Proving the ground-state spin of a seven-site cluster with 11 bonds as the repulsion varies

The seven sites have one orbital each, and the 11 bonds are 1–2–3–4–5–6, 1–4, 1–6, 2–4, 2–5, 2–6 and 4–7. The Hamiltonian is H = −t Σ hᵢⱼ + U Σ nᵢ↑nᵢ↓, where hᵢⱼ = Σσ (c†ᵢσ cⱼσ + h.c.) hops along a bond. Here t = 1, so energies are in units of t.

E(S) is the finite model's lowest energy with eight electrons and total spin S. Which spin is lowest at each point of 6 ≤ U ≤ 24?

Lower bounds are rounded down, intervals where the spin is proved are rounded inwards, and those that contain a crossing outwards. Percentages come from the printed intervals.

The one-electron levels are −3.574, −0.905, −0.205, 0, 0.860, 1.519 and 2.306, so eight free electrons close a shell below a gap of 0.860. Values on a grid prove nothing in between, but each E is a minimum of functions linear in U, and so is concave. It therefore lies above the chord through any two lower bounds, between their points, and below the straight line ⟨H(U)⟩ of any one trial state, whose slope is that state's number of doubly occupied sites. The lower bounds below come from verified Cholesky factorizations (the numbers of multiplets are 490 for S = 0 and 588 for S = 1; 0.9 s in all), and the lines from the lowest state at each point, rounded upwards.

U | E(0) ≥ | line above E(0) | E(1) ≥ | line above E(1) | other spins ≥
6 | 1.0591 | −6.5919 + 1.2752U | 1.2085 | −6.1707 + 1.2299U | 1.6098
8 | 3.4888 | −5.8467 + 1.167U | 3.5686 | −5.5497 + 1.1398U | 3.8666
10 | 5.7605 | −5.3426 + 1.1104U | 5.7943 | −5.1099 + 1.0905U | 6.0241
11.5 | 7.4053 | −5.066 + 1.0845U | 7.4115 | −4.8623 + 1.0673U | 7.6025
12 | 7.9458 | −4.9877 + 1.0779U | 7.9436 | −4.7919 + 1.0614U | 8.1232
13 | 9.0178 | −4.8479 + 1.0667U | 8.9997 | −4.6666 + 1.0513U | 9.1584
16 | 12.1808 | −4.528 + 1.0444U | 12.1210 | −4.3871 + 1.0318U | 12.2287
24 | 20.4178 | −4.0567 + 1.0198U | 20.2811 | −4.0211 + 1.0126U | 20.3087

The lines above E(1) from U = 16 and 24 meet at U ≈ 19.0625, at a height of 15.2816. The nearest rival chord, under the other spins, is at 15.3218 there and clears both ends too, so S = 1 on that whole interval. Between U = 11.5 and 12, the chord under E(1) minus the line −5.066 + 1.0845U above E(0) goes from 0.00575 to −0.0044, which gives S = 0 from 11.5 up to 11.78. Between U = 13 and 12, the chord under E(0) minus the line −4.6666 + 1.0513U above E(1) goes from 0.0175 to −0.0032, which gives S = 1 from 13 down to 12.155. The points were chosen one at a time, each near the middle of a long stretch that was still open. Using every interval's chords and the lines from its two ends, they decide this much:

point added | proved | share of the range left open
6 and 24 | S = 0 on (6, 6.69); S = 1 on (22.96, 24) | 90%
16 | S = 0 on (6, 6.81); S = 1 on (15.27, 24) | 47%
12 | S = 0 on (6, 6.97); S = 1 on (11.99, 12.33) and (13.81, 24) | 36%
10 | S = 0 on (6, 7.15) and (9.09, 10.92); S = 1 on (11.98, 12.33) and (13.81, 24) | 25%
8 | S = 0 on (6, 10.92); S = 1 on (11.98, 12.33) and (13.81, 24) | 14%
13 | S = 0 on (6, 10.92); S = 1 on (11.98, 24) | 5.9%
11.5 | S = 0 on (6, 11.78); S = 1 on (11.96, 24) | 1.0%

The singlet and the triplet cross somewhere in 11.78 ≤ U ≤ 11.96. At U = 12 their lines' slopes are 1.0779 and 1.0614, so raising U favours the triplet.